Bosons with frustrated hopping on the triangular tube at fixed chemical potential: moment bootstrap

Each site of the infinite triangular tube (three legs, joined by a triangle of rungs at every step) holds any number of bosons, n = b†b. A site has 2 leg bonds and 2 rung bonds.
H = Σ_leg (b_i†b_j + h.c.) + ½ Σ_rung (b_i†b_j + h.c.) + 4 Σ n_i(n_i − 1) − 3 Σ n_i.
Bound e, the lowest energy per site over all particle numbers.

Bounds and proved ranges are rounded outwards (lower ends down, upper ends up). Gaps come from the rounded bounds.

For a first lower bound, dropping (b_i + b_j)†(b_i + b_j) ≥ 0 from every bond leaves 4n(n − 1) − 6n on each site. For n = 0, 1, 2, … this convex function starts 0, −6, −4, 6, so e ≥ −6.

Trial states give the upper bounds −3.438 from a mean-field product with ⟨n⟩ = 1.03 and |⟨b⟩| = 0.79; −3.540 from a product of clusters of 4 sites; −3.454, −3.551, −3.608 and −3.633 from matrix-product states of bond dimension 2, 4, 8 and 12.

The bootstrap works with the moments of a large periodic lattice's ground state, which stays a ground state when averaged over the space group, complex conjugation and the global phase. Let 1 be a neighbour of site 0 across a leg bond and 2 be a neighbour across a rung bond, and average over the choices. Then
e = −3⟨n⟩ + 4⟨b†²b²⟩ + 2⟨b₀†b₁⟩ + ⟨b₀†b₂⟩.
Minimizing this under constraints that the ground state obeys gives a lower bound. For any operators O, the matrix ⟨O†O′⟩ is positive (positivity), and ⟨[H, O]⟩ = 0 (stationarity). As no O can lower the energy, the matrix G(O, O′) = ½⟨O†[H, O′] + O′†[H, O]⟩ is positive too (stability). For example,
G(b, b) = 3⟨n⟩ − 8⟨b†²b²⟩ − 2⟨b₀†b₁⟩ − ⟨b₀†b₂⟩
G(b†, b†) = −3 + 13⟨n⟩ + 8⟨b†²b²⟩ + 2⟨b₀†b₁⟩ + ⟨b₀†b₂⟩
G(n, n) = −2⟨b₀†b₁⟩ − ⟨b₀†b₂⟩
G(b², b²) = −2⟨b†²b²⟩ − 16⟨b†³b³⟩ − 4⟨b₀†²b₀b₁⟩ − 2⟨b₀†²b₀b₂⟩
G(b†b², b†b²) = −5⟨b†²b²⟩ − 21⟨b†³b³⟩ − 8⟨b†⁴b⁴⟩ − 4⟨b₀†²b₀b₁⟩ − 2⟨b₀†²b₀b₂⟩ − 2⟨b₀†³b₀²b₁⟩ − ⟨b₀†³b₀²b₂⟩
G(b†², b†²) = 4 + 104⟨n⟩ + 98⟨b†²b²⟩ + 16⟨b†³b³⟩ + 8⟨b₀†b₁⟩ + 4⟨b₀†b₂⟩ + 4⟨b₀†²b₀b₁⟩ + 2⟨b₀†²b₀b₂⟩
G(b, b†b²) = −5⟨b†²b²⟩ − 8⟨b†³b³⟩ − 2⟨b₀†²b₀b₁⟩ − ⟨b₀†²b₀b₂⟩

The first rung is positivity for the operators 1, b₀², b₀³, and b, b† and n on site 0 and its 4 neighbours. Later rungs add stationarity and stability, which grow with the moments in use, and these groups of operators with their adjoints (not counting any that the first rung has):
hops (8 operators): b_i†b_j, n_j on bonds at site 0
far (48 operators): b within five steps
two-step (24 operators): b_i†b_k for two-step paths that contain site 0, other than the hops
cubics (42 operators): b_i, n_i b_i, n_i b_j, b_i†b_j² on the hops' bonds
pairs (17 operators): b_i², b_i b_j there
quartics (25 operators): b_i†²b_i², b_i†²b_i b_j, n_i n_j there
integers: ⟨O†(n₀ − m)(n₀ − m − 1)O′⟩ is positive, for m = 0…3 and O of degree 2 or less
Each dual certificate is checked in interval arithmetic. Its residual is controlled by a priori bounds ⟨b†ᵏbᵏ⟩ ≤ 1.8, 1.4, 0.76, 0.60, … for k = 1, 2, …, which follow from G(bᵏ, bᵏ) ≥ 0.

Each row keeps the earlier constraints. Where there was a choice, the first column shows the gap that each candidate would leave, and the best was taken. Gaps to −3.633 are relative to the size of the best trial state's hopping energy, which is 1.43.
gap if added | added | moments | largest matrix | e ≥ | gap | seconds (other candidates excluded)
– | first rung | 11 | 6 | −5.641 | 140% | 0.02
– | stationarity and stability | 17 | 6 | −5.641 | 140% | 0.02
hops 32%, far 140%, two-step 90%, cubics 40%, pairs 140%, quartics 117%, integers 131% | hops | 78 | 14 | −4.094 | 32% | 0.04
far 32%, two-step 26%, cubics 26%, pairs 30%, quartics 21%, integers 32% | quartics | 190 | 39 | −3.928 | 21% | 0.1
far 21%, two-step 16%, cubics 19%, pairs 20%, integers 20% | two-step | 360 | 63 | −3.857 | 16% | 0.3
far 15%, cubics 13%, pairs 15%, integers 15% | cubics | 537 | 63 | −3.826 | 13% | 1
far 9.8%, pairs 13%, integers 13% | far | 902 | 63 | −3.773 | 9.8% | 3
pairs 9.8%, integers 9.7% | integers | 920 | 63 | −3.771 | 9.7% | 3
– | pairs | 920 | 63 | −3.771 | 9.7% | 3
The last rung has 119 stationarity equations. Its gap is 25% without stability, 18%* without quartics, 15% without hops, 15% without cubics, 13% without far, 12% without two-step, 9.9% without stationarity, 9.8% without integers and still 9.7% without pairs. An asterisk means that the solver stalled short of the optimum, and the entry is the best that was certified with those constraints or some of them.

Some optimal moments of the first and last rungs follow. They are uncertified, and quantities at an optimum use their unrounded values. Extremizing a moment on the last rung, with the energy held below the best trial state's, proves a range for it. A dash marks a first-rung moment that isn't in e.
moment | first rung | last rung | proved range
⟨n⟩ | 1.19 | 1.05 | 0.92 to 1.17
⟨b†²b²⟩ | 0.22 | 0.27 | 0.11 to 0.45
⟨b₀†b₁⟩ | −1.19 | −0.68 | −0.83 to −0.44
⟨b₀†b₂⟩ | −0.59 | −0.34 | −0.43 to −0.13
⟨n₀n₁⟩ | – | 1.03 | 0.78 to 1.28
⟨b†³b³⟩ | – | 0.016 | 0.0008 to 0.036
At the last optimum, G(b, b†b²)² ≤ G(b, b) G(b†b², b†b²) reads 0.381² ≤ 2.71 × 0.595. The bounds leave open whether the density is exactly 1. In all, −3.771 ≤ e ≤ −3.633. Fitted to the last rung's moments, the operator A ≈ b₀ + 2.42n₀b₀ + 0.74 Σ_leg b_j + 0.34 Σ_rung b_j − 0.046n₀ Σ_leg b_j − 0.016n₀ Σ_rung b_j + 0.47 Σ_leg n_j b_j + 0.22 Σ_rung n_j b_j has ⟨A†A⟩ = 0.0068 before rounding, against 1.0 for its first term alone, so its square is a nearly tight constraint.

With stationarity, stability, hops, quartics and two-step added, at other chemical potentials:
coefficient of Σ n | e ≥ | trial state's e | ⟨n⟩
−1 | −1.99 | −1.71 | 0.59 to 1.03
−5 | −6.15 | −5.88 | 1.01 to 1.52
−7 | −9.04 | −8.70 | 1.27 to 1.80